Density-matrix bounds for 1,2-dioxetane (C₂H₄O₂) as the C1–C2 bond stretches, (6e, 6o)

The model geometry is C2v, with these bond lengths in Å: C1–C2 1.52; C1–O2, C2–O1 1.44; O1–O2 1.43; C1–H1, C1–H2, C2–H3, C2–H4 1.09. Angle: H1–C1–C2 117°. Dihedrals: H1–C1–C2–O1 −113°, O2–C1–C2–O1 0°. From there C1–C2 is set to r = 1.4, 1.52, 1.7, 1.8, 2, 2.2 and 2.4 Å, with the other exactly given coordinates fixed. At each point H is the Coulomb Hamiltonian of 6 electrons in the 6 natural orbitals of a ¹A₁ CASSCF/6-31G solution, with 13 inner orbitals (5 a₁, 2 a₂, 2 b₁, 4 b₂) kept full. This finite model is defined by its integrals in double precision, and its lower bounds say nothing about the continuum.

Orbitals at 1.52 Å (C2v labels; main atomic weights):
1 (a₁): σ(C1–C2); C 2p 61%, C 2s 20%
2 (a₁): mixed; C 2p 51%, O 2p 47%
3 (b₂): mixed; O 2p 66%, C 2p 27%
4 (a₁): σ*(C–O); C 2p 46%, O 2p 28%
5 (b₂): σ*(C–O); C 2p 54%, O 2p 27%
6 (b₂): σ*(C1–C2); C 2p 65%, C 2s 32%

E(r) is H's lowest singlet eigenvalue, in millihartree (mEh) from −227.521 hartree. The correlation energy will mean its depth below the restricted Hartree–Fock solution of H that is reached from Φ, the closed-shell determinant of these orbitals with most weight in that state. How do the lower bounds hold up along this path, and do MP2 or coupled cluster fall below them?

Energy bounds are rounded outwards (lower ones down, upper ones up), and MP2, CCSD and CCSD(T) energies towards E. The bounds' gaps, and the percentages that follow, come from the printed numbers.

⟨H⟩ is linear in the one- and two-electron density matrices (the moments), so its minimum under conditions that every state obeys is a lower bound, here certified in interval arithmetic. The minimizing moments are called the optimum. With annihilators a, occupations n = a†a and their total N, ⟨B†B⟩ ≥ 0 for any linear combination B of monomials aa (D), a†a† (Q) or a†a (G). For aaa (T1) or a†aa (T2), the three-electron terms cancel in ⟨B†B + BB†⟩ ≥ 0. The moments are spin-invariant, and obey the sum rules ⟨X(N − 6)⟩ = ⟨XS_z⟩ = 0 for X = 1 or a†a.

Full CI gives the trial state Ψ (¹A₁), which is numerically exact, so the gaps below are the lower bounds' own slack.
r | natural occupations | weight of Φ | correlation energy | E ≤
1.4 Å | 1.99 1.97 1.97 0.03 0.03 0.01 | 0.96 | 69.0 | −57.629
1.52 Å | 1.98 1.97 1.97 0.03 0.03 0.02 | 0.96 | 72.5 | −72.781
1.7 Å | 1.98 1.97 1.96 0.04 0.03 0.03 | 0.95 | 78.8 | −66.110
1.8 Å | 1.97 1.97 1.94 0.05 0.03 0.03 | 0.94 | 83.0 | −55.263
2 Å | 1.97 1.97 1.90 0.10 0.03 0.03 | 0.92 | 93.5 | −28.650
2.2 Å | 1.97 1.97 1.81 0.19 0.03 0.03 | 0.88 | 108 | −2.293
2.4 Å | 1.97 1.97 1.67 0.33 0.03 0.03 | 0.81 | 129 | 19.530

Lower bounds, with each gap as a share of the correlation energy:
r | DQ | DQG | DQG+T1 | DQG+T1+T2
1.4 Å | −167.2 (159%) | −61.15 (5.1%) | −58.200 (0.83%) | −57.682 (0.077%)
1.52 Å | −193.4 (166%) | −76.46 (5.1%) | −73.415 (0.87%) | −72.852 (0.098%)
1.7 Å | −199.9 (170%) | −70.00 (4.9%) | −66.888 (0.99%) | −66.216 (0.13%)
1.8 Å | −194.7 (168%) | −59.27 (4.8%) | −56.138 (1.1%) | −55.386 (0.15%)
2 Å | −177.0 (159%) | −32.89 (4.5%) | −29.733 (1.2%) | −28.795 (0.16%)
2.2 Å | −157.4 (144%) | −6.75 (4.1%) | −3.545 (1.2%) | −2.444 (0.14%)
2.4 Å | −174.5 (150%) | 14.97 (3.5%) | 18.381 (0.89%) | 19.401 (0.10%)
mean seconds | 0.02 | 0.04 | 0.08 | 0.4

Next is the DQG optimum, uncertified. An eigenvalue is the least value of a condition's mean square over B with coefficients of norm 1 (– if above −10⁻⁵).
r | DQG gap | largest difference from Ψ's occupations | T1 eigenvalue | T2 eigenvalue | gap closed by T1
1.4 Å | 3.521 | 0.0025 | −0.0024 | −0.0041 | 84%
1.52 Å | 3.679 | 0.0030 | −0.0028 | −0.0050 | 83%
1.7 Å | 3.89 | 0.0037 | −0.0033 | −0.0059 | 80%
1.8 Å | 4.007 | 0.0038 | −0.0038 | −0.0064 | 78%
2 Å | 4.24 | 0.0051 | −0.0048 | −0.0079 | 74%
2.2 Å | 4.457 | 0.0060 | −0.0057 | −0.0088 | 72%
2.4 Å | 4.56 | 0.0059 | −0.0069 | −0.010 | 75%

At 1.52 Å, Ψ has the leading weights |222000⟩ 0.959, |211110⟩ 0.012, |220200⟩ 0.0042 (digits are occupations of that point's natural orbitals, in order). The DQG optimum violates T1, for example on orbitals 1 [σ(C1–C2)], 2, 3 [mixed] and 5 [σ*(C–O)]. Take B₁ = a₅↑a₃↑a₁↑ and B₂ = a₅↑a₃↑a₂↑ (braces are anticommutators).
rounded mean of | Ψ | DQG
{B₁†, B₁} = n₁↑n₃↑n₅↑ + (1−n₁↑)(1−n₃↑)(1−n₅↑) = 1 − n₁↑ − n₃↑ − n₅↑ + n₁↑n₃↑ + n₁↑n₅↑ + n₃↑n₅↑ | 0.0051 | 0.0043
{B₂†, B₂} = n₂↑n₃↑n₅↑ + (1−n₂↑)(1−n₃↑)(1−n₅↑) | 0.0008 | 0.0004
{B₁†, B₂} = [n₃↑n₅↑ − (1−n₃↑)(1−n₅↑)]a†₁↑a₂↑ = −(1 − n₃↑ − n₅↑)a†₁↑a₂↑ | 0.0016 | 0.0024
In the last column the cross term's size exceeds the Cauchy–Schwarz limit √(0.0043×0.0004) = 0.0013. For B = B₁ − 2B₂, ⟨B†B + BB†⟩ = 0.0043 + 4×0.0004 − 4×0.0024 = −0.0037, against 0.0019 in Ψ. Alone, this 2×2 block gives E ≥ −76.40, closing 1.6% of the gap.

That optimum also violates T2, for example on orbitals 1 [σ(C1–C2)], 5 [σ*(C–O)] and 6 [σ*(C1–C2)]. Take B₁ = a†₅↓a₆↑a₁↑ and B₂ = a†₆↓a₆↑a₁↑.
rounded mean of | Ψ | DQG
{B₁†, B₁} = n₁↑(1−n₅↓)n₆↑ + (1−n₁↑)n₅↓(1−n₆↑) = n₅↓ − n₁↑n₅↓ + n₁↑n₆↑ − n₅↓n₆↑ | 0.0040 | 0.0032
{B₂†, B₂} = n₁↑n₆↑(1−n₆↓) + (1−n₁↑)(1−n₆↑)n₆↓ | 0.0012 | 0.0008
{B₁†, B₂} = −[n₁↑n₆↑ − (1−n₁↑)(1−n₆↑)]a†₆↓a₅↓ = (1 − n₁↑ − n₆↑)a†₆↓a₅↓ | −0.0014 | −0.0027
In the last column the cross term's size exceeds the Cauchy–Schwarz limit √(0.0032×0.0008) = 0.0016. For B = B₁ + B₂, ⟨B†B + BB†⟩ = 0.0032 + 0.0008 − 2×0.0027 = −0.0014, against 0.0024 in Ψ. Alone, this 2×2 block gives E ≥ −76.40, closing 1.6% of the gap.

At 2.4 Å, where the DQG gap is largest in mEh, Ψ has the leading weights |222000⟩ 0.810, |220200⟩ 0.158, |112011⟩ 0.010. The DQG optimum violates T1, for example on orbitals 2 [mixed], 3 [σ(C1–C2)], 4 [σ*(C1–C2)] and 6 [σ*(C–O)]. Take B₁ = a₄↓a₄↑a₂↑ and B₂ = a₆↓a₄↑a₃↑.
rounded mean of | Ψ | DQG
{B₁†, B₁} = n₂↑n₄↑n₄↓ + (1−n₂↑)(1−n₄↑)(1−n₄↓) = 1 − n₂↑ − n₄↑ − n₄↓ + n₂↑n₄↑ + n₂↑n₄↓ + n₄↑n₄↓ | 0.1724 | 0.1704
{B₂†, B₂} = n₃↑n₄↑n₆↓ + (1−n₃↑)(1−n₄↑)(1−n₆↓) | 0.0017 | 0.0001
{B₁†, B₂} = [n₄↑ + (1−n₄↑)]a†₂↑a†₄↓a₆↓a₃↑ = a†₂↑a†₄↓a₆↓a₃↑ | 0.0102 | 0.0189
In the last column the cross term's size exceeds the Cauchy–Schwarz limit √(0.1704×0.0001) = 0.0041. For B = B₁ − 6B₂, ⟨B†B + BB†⟩ = 0.1704 + 36×0.0001 − 12×0.0189 = −0.0528, against 0.1112 in Ψ. Alone, this 2×2 block gives E ≥ 15.10, closing 2.9% of the gap.

That optimum also violates T2, for example on orbitals 2 [mixed], 3 [σ(C1–C2)], 4 [σ*(C1–C2)] and 6 [σ*(C–O)]. Take B₁ = a†₃↓a₄↓a₂↑ and B₂ = a†₃↓a₆↓a₃↑.
rounded mean of | Ψ | DQG
{B₁†, B₁} = n₂↑(1−n₃↓)n₄↓ + (1−n₂↑)n₃↓(1−n₄↓) = n₃↓ − n₂↑n₃↓ + n₂↑n₄↓ − n₃↓n₄↓ | 0.1728 | 0.1703
{B₂†, B₂} = n₃↑(1−n₃↓)n₆↓ + (1−n₃↑)n₃↓(1−n₆↓) | 0.0027 | −0.0003
{B₁†, B₂} = [(1−n₃↓) + n₃↓]a†₂↑a†₄↓a₆↓a₃↑ = a†₂↑a†₄↓a₆↓a₃↑ | 0.0102 | 0.0189
The last column's −0.0003 for B₂ is already impossible, and the cross term makes it worse. For B = B₁ − 6B₂, ⟨B†B + BB†⟩ = 0.1703 − 36×0.0003 − 12×0.0189 = −0.0673, against 0.1476 in Ψ. Alone, this 2×2 block gives E ≥ 15.05, closing 1.8% of the gap.

MP2, CCSD (iterated from the CISD amplitudes) and CCSD(T) are floating-point values for the same H, on the restricted Hartree–Fock solution that Φ relaxes to.
r | HOMO–LUMO gap (hartree) | MP2 | CCSD | CCSD(T)
1.4 Å | 1.11 | −36.5 | −57.430 | −57.578
1.52 Å | 1.10 | −50.4 | −72.55 | −72.720
1.7 Å | 0.94 | −41.2 | −65.80 | −66.026
1.8 Å | 0.83 | −28.5 | −54.89 | −55.160
2 Å | 0.64 | 3.3 | −28.09 | −28.495
2.2 Å | 0.51 | 37.7 | −1.44 | −2.08
2.4 Å | 0.40 | 71.6 | 20.78 | 19.74
All the values shown lie above the upper bounds, and so above E.

One point's lower bound and another's upper bound enclose E(2.4 Å) − E(1.52 Å), which the trial energies put at 92.311.
conditions | at least | at most | width over that
DQG | 14.97 − (−72.781) = 87.751 | 19.530 − (−76.46) = 95.99 | 8.9%
DQG+T1 | 18.381 − (−72.781) = 91.162 | 19.530 − (−73.415) = 92.945 | 1.9%
DQG+T1+T2 | 19.401 − (−72.781) = 92.182 | 19.530 − (−72.852) = 92.382 | 0.22%
DQG proves that 1.52 Å is the lowest of these points in this orbital space, whereas DQ cannot rule out 1.4 Å, 1.7 Å, 1.8 Å, 2 Å, 2.2 Å or 2.4 Å.